Heat-bath dynamics of sequences of 4 letters with forbidden neighbours

Each site of an infinite chain holds one of a, b, c, d. There may be no string cd, db or dc. All allowed configurations have equal weight. At rate 1 each site is redrawn given all the others. Bound the generator's gap Δ in equilibrium.

All bounds are rounded outwards (lower ones down, upper ones up). The percentage width comes from the printed bounds, as does the percentage after “at least”, which is rounded down.

Minus the generator is H = Σhᵢ, with projectors hᵢ = 1 − (conditional average over site i). In each context, with a dot for that site, the odds of a:b:c:d are
1:1:1:1 in a·a b·a
1:1:1:0 in a·b a·c b·b b·c c·a c·b c·c
1:1:0:1 in a·d b·d
1:1:0:0 in c·d
1:0:0:1 in d·a d·d
Elsewhere its value is forced.
The moves connect all fillings of 2 or more sites, so only constants are invariant.

Path coupling gives Δ ≥ κ if a one-site difference between two copies always heals faster, by κ, than it spreads. The same update rule extends to forbidden configurations, so the copies may pass through those. The difference heals at rate 1, and spreads at the total variation by which it shifts a neighbour's law. When the site beyond is a, b, c, d, that is:
difference | left | right | worst total
a/b | 1/4, 1/4, 0, 1/2 | 0, 0, 0, 0 | 1/2
a/c | 1/4, 1/4, 0, 1/2 | 1/4, 0, 0, 1/3 | 5/6
a/d | 1/4, 1/4, 1/3, 0 | 1/2, 2/3, 2/3, 1/3 | 1
b/c | 0, 0, 0, 0 | 1/4, 0, 0, 1/3 | 1/3
b/d | 1/3, 1/3, 1/3, 1/2 | 1/2, 2/3, 2/3, 1/3 | 7/6
c/d | 1/3, 1/3, 1/3, 1/2 | 2/3, 2/3, 2/3, 1/2 | 7/6
So κ = 1 − 7/6 = −1/6, which fails.

On 2 free sites (in parentheses) between fixed ones, the slowest blocks of H are
a(13 fillings, from aa)a (and 1 more with this spectrum): eigenvalues 0, 0.554, 0.847, 1 (×2), 1.15, …
a(10 fillings, from aa)b (and 3 more with this spectrum): characteristic polynomial x(x − 1)³(x − 2)⁴(6x² − 12x + 5), eigenvalues 0, (6 − √6)/6, 1 (×3), (6 + √6)/6, 2 (×4)
a(10 fillings, from aa)d (and 1 more with this spectrum): characteristic polynomial x(6x − 5)(x − 1)(6x − 7)(x − 2)⁴(6x² − 12x + 5), eigenvalues 0, (6 − √6)/6, 5/6, 1, 7/6, …
d(aa,ab,ac,ad,da,dd)a: [[5,−1,−1,−1,−2,0], [−1,3,−1,−1,0,0], [−1,−1,3,−1,0,0], [−1,−1,−1,5,0,−2], [−2,0,0,0,4,−2], [0,0,0,−2,−2,4]]/4, eigenvalues 0, 1/2, 1 (×2), 3/2, 2
d(aa,ab,ac,da)b (and 1 more with this spectrum): [[7,−2,−2,−3], [−2,4,−2,0], [−2,−2,4,0], [−3,0,0,3]]/6, characteristic polynomial x(x − 1)(3x² − 6x + 2), eigenvalues 0, (3 − √3)/3, 1, (3 + √3)/3

A short certificate, checked exactly, is M = {h₁,h₂} + ΣᵢΣ_P aᵢ(P) Pᵢ ≥ 0, where h = ΣP, with one projector P for each context:
context | a₁, a₂ | 1 − Σa
a·a, b·a, b·b, d·d | 0.4, 0.46 | 0.14
a·b, a·c | 0.39, 0.47 | 0.14
a·d | 0.55, 0.31 | 0.14
b·c | 0.8, 0.06 | 0.14
b·d | 0.45, 0.41 | 0.14
c·a | 0.17, 0.69 | 0.14
c·b | 0.5, 0.36 | 0.14
c·c | 0, 0.86 | 0.14
c·d | −0.4, 1.26 | 0.14
d·a | 0.72, 0.14 | 0.14
The anticommutators have total weight 1 at distance 1, as in H², and farther terms commute and have products ≥ 0. So the translates of M add up to at most H² − 0.14H, and Δ ≥ 0.14.

The transfer matrix on a, b, c, d is [[1,1,1,1], [1,1,1,1], [1,1,1,0], [1,0,0,1]]. From x(x − 1)(x² − 3x − 1) = 0 its top eigenvalue is (3 + √13)/2, with left vector (1, 0.7676, 0.7676, 0.7676) and right (1, 1, 0.8685, 0.4343). Unrounded, these give P(aa) = 0.109, P(ab) = 0.109, P(ac) = 0.0950, P(ad) = 0.0475, P(ba) = 0.0840, P(bb) = 0.0840, P(bc) = 0.0729, P(bd) = 0.0365, P(ca) = 0.0840, P(cb) = 0.0840, P(cc) = 0.0729, P(da) = 0.0840, P(dd) = 0.0365, which add up to 1 before rounding.

Upper bounds. A test function Σₓe^(ikx)uₓ gives Δ ≤ f/S, its Dirichlet form over its variance, per site. Below, [w] is 1 where the string w occurs and 0 elsewhere. For u = [c] − [d] at k = 0, f sums probability × rate × |change|² over one direction of each move that contributes: a(c→a)a 0.03312 × 1/4 × 1; a(c→a)b 0.03312 × 1/3 × 1; a(c→a)c 0.02877 × 1/3 × 1; a(c→b)a 0.03312 × 1/4 × 1; a(c→b)b 0.03312 × 1/3 × 1; a(c→b)c 0.02877 × 1/3 × 1; a(d→a)a 0.03312 × 1/4 × 1; a(d→a)d 0.01438 × 1/3 × 1; a(d→b)a 0.03312 × 1/4 × 1; a(d→b)d 0.01438 × 1/3 × 1; a(d→c)a 0.03312 × 1/4 × 4; b(c→a)a 0.02543 × 1/4 × 1; b(c→a)b 0.02543 × 1/3 × 1; b(c→a)c 0.02208 × 1/3 × 1; b(c→b)a 0.02543 × 1/4 × 1; b(c→b)b 0.02543 × 1/3 × 1; b(c→b)c 0.02208 × 1/3 × 1; b(d→a)a 0.02543 × 1/4 × 1; b(d→a)d 0.01104 × 1/3 × 1; b(d→b)a 0.02543 × 1/4 × 1; b(d→b)d 0.01104 × 1/3 × 1; b(d→c)a 0.02543 × 1/4 × 4; c(c→a) 0.07293 × 1/3 × 1; c(c→b) 0.07293 × 1/3 × 1; d(d→a) 0.03647 × 1/2 × 1. S is the Fourier sum of the covariances at all distances, and both come from unrounded values. The best few distinct bounds from each length of string, with k the best multiple of π/2 or π/3 for each u:
u | mean | covariance at distance 0, 1, … | k | S | f | Δ ≤
[c] | 0.241 | 0.183, 0.0149, 0.00822 | 0 | 0.2354 | 0.1655 | 0.704
[d] | 0.120 | 0.106, 0.0220, 0.00758 | 0 | 0.1714 | 0.07910 | 0.462
[b] − [d] | 0.157 | 0.373, 0.0594, 0.0152 | 0 | 0.5361 | 0.3133 | 0.585
[c] − [d] | 0.120 | 0.347, 0.0949, 0.0297 | 0 | 0.6215 | 0.2738 | 0.441
[da] | 0.0840 | 0.0769, −0.00705, 0.000646 | 0 | 0.06400 | 0.04943 | 0.773
[dd] | 0.0365 | 0.0351, 0.00971, 0.00201 | 0 | 0.06056 | 0.05175 | 0.855
Optimizing u on 2, 3, 4, 5 sites (9, 30, 99, 327 parameters, 0.7 s) gives Δ ≤ 0.363, 0.3536, 0.3532, 0.3532 at k = 0.

Lower bounds. Let εₘ be the least nonzero level of m consecutive terms with the worst fixed boundary. Terms more than 1 apart commute, so their products are ≥ 0, and ‖h‖ ≤ 1. Squaring the block and adding its translates, as Knabe did, then gives Δ ≥ (mεₘ − 1)/(m − 1). Gosset and Mozgunov's weights j(m + 1 − j) on the terms give (25/21)(ε₄ − 1/5) at m = 4. More flexibly, a semidefinite program makes Σᵢⱼhᵢhⱼ/(m − |i − j|) − γΣhᵢ/m + Y⊗1 − 1⊗Y ≥ 0 on the block, where Y acts on the excited states of m − 1 terms, within each class of strings that they connect. Over all translates Y cancels and only distant products are missing, so H² ≥ γH and Δ ≥ γ.
m | largest matrix | εₘ ≥ | that boundary | Knabe | Gosset–Mozgunov | unknowns in Y | γ | seconds
2 | 13 | 0.4226 | d…b | none | none | 42 | 0.234 | 0.1
3 | 43 | 0.4156 | d…a | 0.1234 | 0.160 | 618 | 0.3433 | 0.5
4 | 142 | 0.3885 | d…a | 0.184 | 0.224 | 7288 | 0.3514 | 60

What mattered at m = 3. Each version of that inequality is limited by a worst block state (uncertified), whose products at distance 0, 1, … add up to about the best γ, in units of its energy. With Y = 0 it has 31, 51, 18% of its energy on successive terms, whereas Y forces equal shares.
version | % of its energy in the leading contexts | products by distance | γ
Y = 0 | a·a: 30, d·a: 24, d·d: 11, a·d: 10, the rest: 25 | 1.000, −0.878, 0.006 | 0.128
no products beyond distance 1 | a·a: 30, b·a: 20, a·d: 10, b·d: 8, the rest: 32 | 1.000, −0.735 | 0.265
full | a·a: 30, b·a: 20, a·d: 10, b·d: 8, the rest: 32 | 1.000, −0.682, 0.026 | 0.3433

So 0.3514 ≤ Δ ≤ 0.3532, a width of 0.51% of the upper bound. The level ε₄ exceeds Δ by at least 9.9%.